The magnetization curve of a spin-½ Heisenberg strip with four sites, three triangles and two squares per cell

Each cell n ∈ ℤ has spins aₙ, bₙ, cₙ and dₙ of length ½ (ħ = 1), and

H = H₀ − h Sᶻ_total, with H₀ = Σₙ [aₙ·bₙ + aₙ·cₙ + aₙ·dₙ + bₙ·cₙ + bₙ·aₙ₊₁ + cₙ·dₙ + dₙ·aₙ₊₁ + dₙ·bₙ₊₁].

Bound M, the ground state's Sᶻ per cell, for h ≥ 0.

Bounds on energies, M and h are rounded outwards (lower ones down, upper ones up). Widths come from the printed bounds.

Let e(h) be the ground-state energy per cell. At h = 2.4, the translates of

K = 0.5 a₁·b₁ + 0.5 a₂·b₂ + a₁·c₁ + a₁·d₁ + b₁·c₁ + b₁·a₂ + c₁·d₁ + d₁·a₂ + d₁·b₂ − 1.2 aᶻ₁ − 1.2 aᶻ₂ − 1.9 bᶻ₁ − 0.5 bᶻ₂ − 2.4 cᶻ₁ − 2.4 dᶻ₁

add up to H. The lowest sectors of K begin at −3.368 for total Sᶻ = 0 (20 states), −3.6053 for 1 (15), −3.572 for 2 (6) and −2.8 for 3 (1). So e(2.4) ≥ −3.606.

Below, L ≤ e comes in the same way from clusters of up to ten spins, with the best added operator that cancels between translates. These are separate certificates, which are not printed, and L(2.4) = −3.481 improves on the bound from K. A matrix-product state with ⟨H₀⟩ ≤ ε and magnetization m (both rounded safely) gives e ≤ U = ε − hm, rounded up. Reversing all spins shows that M ≥ 0 for h > 0. A ground state at h is a trial state at h′, so (h′ − h)M ≤ U(h) − L(h′), and the best h′ on each side gives the last column. A cluster certificate proves M = 2 for h > 3.504.

h | ε | m | U | L | proved M
0 | −2.0907 | 0 | −2.0907 | −2.0988 | within ±0.041
0.3 | −2.0907 | 0 | −2.0907 | −2.103 | 0 to 0.18
0.6 | −1.9905 | 0.1999 | −2.1104 | −2.144 | 0.02 to 0.41
0.9 | −1.8882 | 0.3333 | −2.1881 | −2.231 | 0.14 to 0.63
1.2 | −1.6047 | 0.5952 | −2.3189 | −2.375 | 0.29 to 0.90
1.5 | −1.0667 | 1 | −2.5667 | −2.588 | 0.63 to 1.02
1.8 | −1.0667 | 1 | −2.8667 | −2.881 | 0.929 to 1.024
2.1 | −1.0667 | 1 | −3.1667 | −3.18 | 0.964 to 1.048
2.4 | −1.0667 | 1 | −3.4667 | −3.481 | 0.97 to 1.27
2.7 | −0.3504 | 1.2837 | −3.8163 | −3.846 | 1.11 to 1.43
3 | 0.0261 | 1.4158 | −4.2213 | −4.243 | 1.25 to 1.53
3.3 | 0.5117 | 1.5695 | −4.6676 | −4.679 | 1.41 to 1.78
3.6 | 2 | 2 | −5.2 | −5.2 | 2

The trial energy −2.0907 exceeds L(0.6) by at most 0.0533, so M ≤ 0.0533/(0.6 − h) below 0.6. For 0 < h ≤ 0.225, this keeps M within 0 to 0.15. The trial state at h = 0 has, averaged over n, ⟨aₙ·bₙ⟩ = 0.027, ⟨aₙ·cₙ⟩ = −0.082, ⟨aₙ·dₙ⟩ = −0.047, ⟨bₙ·cₙ⟩ = −0.485, ⟨bₙ·aₙ₊₁⟩ = −0.449, ⟨cₙ·dₙ⟩ = −0.446, ⟨dₙ·aₙ₊₁⟩ = −0.477 and ⟨dₙ·bₙ₊₁⟩ = −0.131.

The trial energy −1.0667 − h exceeds L(1.5) by at most 0.0213 and L(2.4) by at most 0.0143, so 1 − 0.0213/(h − 1.5) ≤ M ≤ 1 + 0.0143/(2.4 − h) in between. For 1.725 ≤ h ≤ 2.175, this keeps M within 0.90 to 1.07, where 1 is 1/2 of saturation. The trial state at h = 1.5 has, averaged over n, ⟨aᶻₙ⟩ = −0.233, ⟨bᶻₙ⟩ = 0.376, ⟨cᶻₙ⟩ = 0.464, ⟨dᶻₙ⟩ = 0.393, ⟨aₙ·bₙ⟩ = −0.240, ⟨aₙ·cₙ⟩ = −0.257, ⟨aₙ·dₙ⟩ = −0.317, ⟨bₙ·cₙ⟩ = 0.159, ⟨bₙ·aₙ₊₁⟩ = −0.423, ⟨cₙ·dₙ⟩ = 0.189, ⟨dₙ·aₙ₊₁⟩ = −0.335 and ⟨dₙ·bₙ₊₁⟩ = 0.157.

At h = 2.1, the rows 1.5 and 2.4 give (−2.588 + 3.1667)/0.6 ≤ M ≤ (−3.1667 + 3.481)/0.3. That interval depends on the cluster (a run of sites in the order a₁, b₁, c₁, d₁, a₂, …) as follows.

best of up to three clusters of each length, by the sum of both L | L(1.5) | L(2.4) | M(2.1) | width, as a part of saturation | time
d₁…a₃ | −2.816 | −3.569 | 0.58 to 1.35 | 39% | 0.2 s
c₁…a₃ | −2.796 | −3.568 | 0.61 to 1.34 | 37% | 0.2 s
b₁…a₃ | −2.653 | −3.532 | 0.85 to 1.22 | 19% | 0.5 s
b₁…b₃ | −2.603 | −3.489 | 0.93 to 1.08 | 7.5% | 2 s
first table (up to 10 spins) | −2.588 | −3.481 | 0.964 to 1.048 | 4.2% | 8 s

The rounded table can't prove an exactly flat plateau, but it limits how wide one can be. A state of magnetization M has ⟨H₀⟩ ≥ L + hM for every row of the first table. To be a ground state it must lie at or below every trial energy, which is possible only between the fields listed here for chosen values of M.

M | ⟨H₀⟩ ≥ | lowest h | highest h
0 | −2.0988 | 0 | (−1.9905 + 2.0988)/0.1999 ≤ 0.55
1 | −1.08 | (−1.08 + 1.6047)/(1 − 0.5952) ≥ 1.29 | (−0.3504 + 1.08)/(1.2837 − 1) ≤ 2.58